Width of the third band of the optical superlattice 4 cos 2x − 5 cos 6x

An atom on the infinite line has H = −d²/dx² + V with V = 4 cos 2x − 5 cos 6x, of period π, in recoil units. Bound the width of band 3, counting the lowest as 1.

Bounds are rounded outwards (lower ones down, upper ones up). Percentages, and bounds on the width for this V, come from the printed numbers.

V is even, so by Floquet theory gap n lies between the levels aₙ and bₙ that grow out of cos nx and sin nx. Band 3 runs from max(a₂, b₂) to min(a₃, b₃), and bounding all four as below shows that these are a₂ and a₃. Subdividing the period proves V ≥ v = −7.13, against −9 from the amplitudes alone.

a₂ is the second level among 1, cos 2x, cos 4x, …, where
V × 1 = 4 cos 2x − 5 cos 6x
V cos 2x = 2 − 0.5 cos 4x − 2.5 cos 8x
V cos 4x = −0.5 cos 2x + 2 cos 6x − 2.5 cos 10x
V cos 6x = −2.5 + 2 cos 4x + 2 cos 8x − 2.5 cos 12x
Twice the mean of f(H − E)g, for f and g up to cos 6x, is the matrix

  [−2E, 4, 0, −5]
  [4, 4 − E, −0.5, 0]
  [0, −0.5, 16 − E, 2]
  [−5, 0, 2, 36 − E]

At E = 5.38 its pivots in Gaussian elimination (exact in sign) are −10.8, 0.107, 8.28 and −4.75. As two are negative, min–max gives a₂ < 5.38. On the omitted waves H − E ≥ q² + v − E, where q ≥ 8 is the wave number. So the Schur complement is at least the matrix minus Σ uuᵀ/(q² + v − E), with u each wave's column of couplings. For the lower bound take E = 5.28:

omitted | u | denominator
cos 8x | (0, −2.5, 0, 2) | 64 − 7.13 − 5.28 = 51.59
cos 10x | (0, 0, −2.5, 0) | 100 − 7.13 − 5.28 = 87.59
cos 12x | (0, 0, 0, −2.5) | 144 − 7.13 − 5.28 = 131.59

The entries that change are
(2, 2): −1.28 − 6.25/51.59 ≈ −1.4011475
(2, 4): 0 + 5/51.59 ≈ 0.0969180
(3, 3): 10.72 − 6.25/87.59 ≈ 10.6486448
(4, 4): 30.72 − 4/51.59 − 6.25/131.59 ≈ 30.5949696

The pivots become −10.6, 0.114, 8.46 and 0.546. As only one is negative, a₂ ≥ 5.28.

a₃ is the second level among cos x, cos 3x, cos 5x, …, where
V cos x = 2 cos x + 2 cos 3x − 2.5 cos 5x − 2.5 cos 7x
V cos 3x = 2 cos x − 2.5 cos 3x + 2 cos 5x − 2.5 cos 9x
V cos 5x = −2.5 cos x + 2 cos 3x + 2 cos 7x − 2.5 cos 11x
V cos 7x = −2.5 cos x + 2 cos 5x + 2 cos 9x − 2.5 cos 13x
Up to cos 7x the matrix is

  [3 − E, 2, −2.5, −2.5]
  [2, 6.5 − E, 2, 0]
  [−2.5, 2, 25 − E, 2]
  [−2.5, 0, 2, 49 − E]

At E = 7.35 its pivots are −4.35, 0.0695, 8.68 and −11.2. As two are negative, a₃ < 7.35. For the lower bound take E = 7.27:

omitted | u | denominator
cos 9x | (0, −2.5, 0, 2) | 81 − 7.13 − 7.27 = 66.6
cos 11x | (0, 0, −2.5, 0) | 121 − 7.13 − 7.27 = 106.6
cos 13x | (0, 0, 0, −2.5) | 169 − 7.13 − 7.27 = 154.6

The entries that change are
(2, 2): −0.77 − 6.25/66.6 ≈ −0.863844
(2, 4): 0 + 5/66.6 ≈ 0.075075
(3, 3): 17.73 − 6.25/106.6 ≈ 17.671370
(4, 4): 41.73 − 4/66.6 − 6.25/154.6 ≈ 41.629513

The pivots become −4.27, 0.0729, 9.71 and 0.516. As only one is negative, a₃ ≥ 7.27.

So 1.89 ≤ a₃ − a₂ ≤ 2.07. With other numbers of waves in each sector:

waves | a₂ | a₃ | uncertainty/width | time
2 | [5.20, 5.47] | [7.24, 7.41] | 22% | 3 ms
3 | [5.25, 5.45] | [7.26, 7.38] | 16% | 2 ms
4 | [5.281, 5.371] | [7.270, 7.344] | 8.3% | 3 ms
5 | [5.29199, 5.29215] | [7.27719, 7.27752] | 0.025% | 3 ms
6 | [5.29199, 5.29215] | [7.277207, 7.277266] | 0.011% | 2 ms
7 | [5.291998, 5.292042] | [7.277209, 7.277236] | 0.0036% | 2 ms
8 | [5.29199971, 5.29199974] | [7.27721051, 7.27721059] | 5.5×10⁻⁶% | 2 ms

The width therefore lies in [1.98521077, 1.98521088], about 40% of the free value 9 − 4. Against a₃ ≈ 7.27721, the upper bound from four waves, 7.34322, is 0.06601 too high and the lower one, 7.27036, is 0.00685 too low. Using the smallest denominator throughout would leave it 0.00696 too low. Aronszajn's projection of V − v on the same waves leaves it 0.00409 too low.

A band's Wannier function is centred on x = 0 if its two edges have the same parity, and on π/2 otherwise (Kohn, Zak). Certified with up to 24 waves, and rounded outwards:

band | bottom | top | centre
1 | a₀ ≥ −1.77 | b₁ ≤ −1.63 | π/2
2 | a₁ ≥ 1.57 | b₂ ≤ 2.40 | π/2
3 | a₂ ≥ 5.29 | a₃ ≤ 7.28 | 0
4 | b₃ ≥ 11.31 | a₄ ≤ 15.76 | π/2
5 | b₄ ≥ 17.22 | a₅ ≤ 25.18 | π/2

Changing one amplitude:

amplitude of cos 6x | width of band 3
5 | [2.74, 2.75]
0 | [3.96, 3.97]
−2.5 | [2.95, 2.96]
−5 | [1.98, 1.99]
−10 | [0.805, 0.806]
−15 | [0.306, 0.307]